Gap between bands 1 and 2 of a Dirac cone in a hexagonal superlattice with plane group p31m

In the infinite plane, H = σ·p + U + mσz with p = −i∇ and

U = 0.1 C₂
m = 0.2 + 0.2 C₁ − 0.2 C₃
C₁ = cos x + cos y + cos(x − y)
C₂ = cos(2x − y) + cos(x − 2y) + cos(x + y)
C₃ = sin(2x − y) − sin(x − 2y) − sin(x + y)

The coordinates are the phases of the reciprocal basis vectors b₁ and b₂, the second anticlockwise of the first, and energies are in units of ħ|b₁| times the cone's velocity. Reciprocal vectors G = (h, j) have integer entries, and |G|² = h² + hj + j². Number the bands in order as …, −1, 1, …, continuing from the bare cones. Bound Δ = min E₂(k) − max E₁(k).

Bounds, including those on ‖W‖ and |k| below, are rounded outwards (lower ones down, upper ones up). Percentages and bounds on Δ come from the printed numbers.

Subdivision bounds the two entries of W = U + mσz: −0.51 ≤ 0.2 + 0.2 C₁ + 0.1 C₂ − 0.2 C₃ ≤ 1.11 and −0.93 ≤ −0.2 − 0.2 C₁ + 0.1 C₂ + 0.2 C₃ ≤ 0.41. So ‖W‖ ≤ 1.11.

H has no lowest level, so a truncated matrix A gives no bound by itself. In the window |E| < 0.92, and for |k| ≤ 0.578, an omitted wave keeps a margin d = |G| − 0.578 − 1.11 − 0.92. If every d is positive, the omitted block of H − E has an inverse between ±1/d, even while W is being switched on. So by the Schur complement, with N states kept, bands 1 and 2 lie between levels N/2 + 1 and N/2 + 2 of A − R and the same levels of A + R, where R = Σ W|p⟩⟨p|W/d over the omitted states. A bound counts only if it falls inside the window. Where a coarse search puts the edges:

states | least d | E₁ at K, in A | certified | E₂ at K, in A | certified
14 | (√3 − 0.578) − 2.03 ≈ −0.876 | 0.46813 | no bound | 0.56540 | no bound
38 | (√7 − 0.578) − 2.03 ≈ 0.038 | 0.46359 | not both in the window | 0.55719 | not both in the window
86 | (√13 − 0.578) − 2.03 ≈ 0.998 | 0.46644 | [0.46612, 0.46675] | 0.55916 | [0.55879, 0.55952]
170 | (√25 − 0.578) − 2.03 ≈ 2.392 | 0.466410 | [0.466409, 0.466412] | 0.559115 | [0.559114, 0.559117]

In A, E₁ is too low with 38 states and too high with 14 or 86 states, and E₂ is too low with 38 states and too high with 14 or 86 states. The lattice's symmetries, with the spin turned to match and time reversed for each reflection, leave 1/6 of the zone, a quadrilateral with corners Γ = (0, 0), M = (1/2, 0), M′ = (0, 1/2) and K = (1/3, 1/3).

k | bare cones | E₁ | E₂
Γ | 0, 1.000 | [0.1629, 0.1630] | [0.7922, 0.7923]
M | 0.500, 0.500 | [0.4210, 0.4211] | [0.5711, 0.5712]
K | 0.577, 0.577 | [0.4664, 0.4665] | [0.5591, 0.5592]

A is affine in k. On a triangle, the top Ritz value of A + R in the centre's states up to band 1 is convex, and so greatest at a corner. Six triangles give E₁ ≤ 0.5052:

corners | top Ritz value there
Γ, M′, (1/6, 1/6) | 0.1712, 0.4788, 0.3077
Γ, M, (1/6, 1/6) | 0.1708, 0.4755, 0.3078
(1/6, 1/6), M′, K | 0.3330, 0.4475, 0.5052
(1/6, 1/6), (1/3, 1/12), (1/4, 1/4) | 0.3094, 0.3741, 0.4133
(1/4, 1/4), (1/3, 1/12), K | 0.4121, 0.3809, 0.5000
(1/3, 1/12), M, K | 0.3896, 0.4311, 0.4968

For E₂, add to A − R a large multiple of the projector on the centre's states up to band 1. By its rank, the least eigenvalue is still at most the level that bounds E₂. That is concave, and so least at a corner. Six triangles give E₂ ≥ 0.5224:

corners | least eigenvalue there
Γ, (0, 1/4), (1/6, 1/6) | 0.7834, 0.6984, 0.6802
Γ, (1/4, 0), (1/6, 1/6) | 0.7823, 0.7050, 0.6813
(0, 1/4), M′, (1/6, 1/6) | 0.6963, 0.5263, 0.6778
(1/6, 1/6), M′, K | 0.6596, 0.5350, 0.5224
(1/6, 1/6), M, K | 0.6612, 0.5379, 0.5225
(1/4, 0), M, (1/6, 1/6) | 0.7032, 0.5289, 0.6778

Conversely, E₁ ≥ 0.4664096 at K and E₂ ≤ 0.5591163 there too, so Δ ≤ 0.0927067. The slack is the distance to that, as a share of its size. Now bisect the worst cell repeatedly, each half keeping its parent's bound if that is better.

triangles | max E₁ ≤ | min E₂ ≥ | Δ ≥ | slack | time
6 + 6 | 0.5052 | 0.5224 | 0.0172 | 81% | 0.6 s
24 + 24 | 0.4729 | 0.5482 | 0.0753 | 19% | 3.0 s
100 + 100 | 0.4664113 | 0.5591143 | 0.0927030 | 0.0040% | 13 s

So 0.0927030 ≤ Δ ≤ 0.0927067. Discarding the cells whose bounds rule them out puts the maximum within 0.0012 of K and the minimum within 0.0023 of K, up to symmetry.